Cutting an open sawtooth chain of 8 triangles into fragments: lower bounds in the attractive Hubbard model

The 17 sites have one orbital each, and the 24 bonds are 1–2–…–9, 1–10, 2–10, 2–11, 3–11, 3–12, 4–12, 4–13, 5–13, 5–14, 6–14, 6–15, 7–15, 7–16, 8–16, 8–17 and 9–17. The Hamiltonian is H = −t Σ hᵢⱼ + U Σ nᵢ↑nᵢ↓, where hᵢⱼ = Σσ (c†ᵢσ cⱼσ + h.c.) hops along a bond. Here t = 1 and U = −4, so energies are in units of t.

We bound E₀, the lowest energy of this finite lattice model with 15 electrons, using interacting pieces of at most five sites.

Bounds are rounded outwards (lower ones down, upper ones up). Gaps and percentages come from the printed numbers.

From above, the best determinant found gives −39.337 and a matrix-product state of bond dimension 200 gives E₀ ≤ −42.288, with a hopping energy of −21.6. For a lower bound, put xᵢ = nᵢ − 1 and qᵢ = xᵢ²/2. Since Σxᵢ = −2, the on-site terms equal −4Σqᵢ + 4, and any multiple μ(Σxᵢ + 2) can be subtracted. If H is cut into pieces, E₀ is at least the sum of their lowest eigenvalues, each taken over all electron numbers N and spins S (Anderson's bound).

Start with the stars (a site and its neighbours). A piece that lies inside a larger one is dropped. Each term is shared equally among those of the seven pieces that contain it. Here μ = 0.6, which leaves a constant of 2.8. Like pieces share a row.

piece | how many | N, S | energy ≥
−(h₁₂ + h₁,₁₀ + h₂,₁₀) − 0.5(h₂₃ + h₂,₁₁ + h₃,₁₁) − 4(q₁ + q₁₀) − 2(q₂ + q₁₁) − (4/3)q₃ − 0.6(x₁ + x₁₀) − 0.3(x₂ + x₁₁) − 0.2x₃ | 2 | 6, 0 | −9.413
−0.5(h₂₃ + h₂,₁₁ + h₃₄ + h₃,₁₁ + h₃,₁₂ + h₄,₁₂) − 2(q₂ + q₁₁ + q₁₂) − (4/3)(q₃ + q₄) − 0.3(x₂ + x₁₁ + x₁₂) − 0.2(x₃ + x₄) | 2 | 6, 0 | −6.183
−0.5(h₃₄ + h₃,₁₂ + h₄₅ + h₄,₁₂ + h₄,₁₃ + h₅,₁₃) − (4/3)(q₃ + q₄ + q₅) − 2(q₁₂ + q₁₃) − 0.2(x₃ + x₄ + x₅) − 0.3(x₁₂ + x₁₃) | 3 | 4, 0 | −5.843

So E₀ ≥ 2.8 − 2×9.413 − 2×6.183 − 3×5.843 = −45.921. The pieces' ground states disagree: ⟨h₂,₁₁⟩ is −0.10 in {2, 3, 4, 11, 12} but 0.80 in {1, 2, 3, 10, 11} (the symmetry-averaged trial state has 0.97), and ⟨q₂⟩ is 0.369 in {1, 2, 3, 10, 11} but 0.469 in {2, 3, 4, 11, 12} (the trial state has 0.353). Moving a little of a term to the piece where it contributes the higher energy raises the sum.

The next table tunes the shares, then adds a free-electron piece that spans the whole graph (its minimum is −Σ|one-electron levels|), and then lets overlapping pieces trade terms Sᵢ·Sⱼ, xᵢxⱼ and longer hops that cancel in the sum. Each entry has its own tuned μ.

pieces | how many | sites in each | equal | tuned | free piece | trades | gap/hopping energy | seconds
bonds | 24 | 2 | −62.28 | −61.00 | −51.11 | −51.11 | 41% | 1.3
stars | 7 | 5 | −45.49 | −43.80 | −43.80 | −43.72 | 6.6% | 1.9
connected triples | 36 | 3 | −52.55 | −47.57 | −46.70 | −46.65 | 20% | 3.5
triangles | 8 | 3 | −47.76 | −47.66 | −46.70 | −46.70 | 20% | 0.4
connected sets of four | 52 | 4 | −50.85 | −45.18 | −45.18 | −45.03 | 13% | 12

For the stars, the three steps remove 53%, 0% and 2% of the equal shares' gap.

Here is a whole certificate on the stars, with the shares from the column “tuned” rounded. Here μ = 0.2, which leaves a constant of 3.6. Copies are images under the symmetries of H. A piece's slack is its mean in the symmetry-averaged trial state less its bound.

piece | copies | N, S | energy ≥ | slack
−(h₁₂ + h₁,₁₀ + h₂,₁₀) − 0.45h₂₃ − 0.8h₂,₁₁ − 0.15h₃,₁₁ − 4(q₁ + q₁₀) − 4.05q₂ + 0.15q₃ − 1.85q₁₁ − 0.2(x₁ + x₁₀) − 0.15x₂ − 0.1x₃ − 0.05x₁₁ | 2 | 6, 0 | −9.341 | 0.122
−0.55h₂₃ − 0.2h₂,₁₁ − 0.5h₃₄ − 0.85h₃,₁₁ − 0.8h₃,₁₂ − 0.15h₄,₁₂ + 0.05(q₂ + q₄) − 4.15q₃ − 2.15q₁₁ − 1.9q₁₂ − 0.05(x₂ + x₃ + x₄) − 0.15x₁₁ − 0.1x₁₂ | 2 | 6, 0 | −5.772 | 0.227
−0.5(h₃₄ + h₄₅) − 0.2h₃,₁₂ − 0.85h₄,₁₂ − 0.8h₄,₁₃ − 0.15h₅,₁₃ − 4.1q₄ + 0.05q₅ − 2.1q₁₂ − 1.95q₁₃ − 0.05(x₃ + x₄ + x₅) − 0.1(x₁₂ + x₁₃) | 2 | 6, 0 | −5.732 | 0.293
−0.5(h₄₅ + h₅₆) − 0.2(h₄,₁₃ + h₆,₁₄) − 0.85(h₅,₁₃ + h₅,₁₄) + 0.05(q₄ + q₆) − 4.1q₅ − 2.05(q₁₃ + q₁₄) − 0.1(x₄ + x₅ + x₆ + x₁₃ + x₁₄) | 1 | 4, 0 | −5.814 | 0.332

So E₀ ≥ 3.6 − 2×9.341 − 2×5.772 − 2×5.732 − 5.814 = −43.904. The slacks of all copies add up to 1.616, which is this certificate's gap, and 36% of that lies in the piece on {3, 4, 5, 12, 13} and its image. The best entry in the table of all the cuts gives −43.72 ≤ E₀ ≤ −42.288.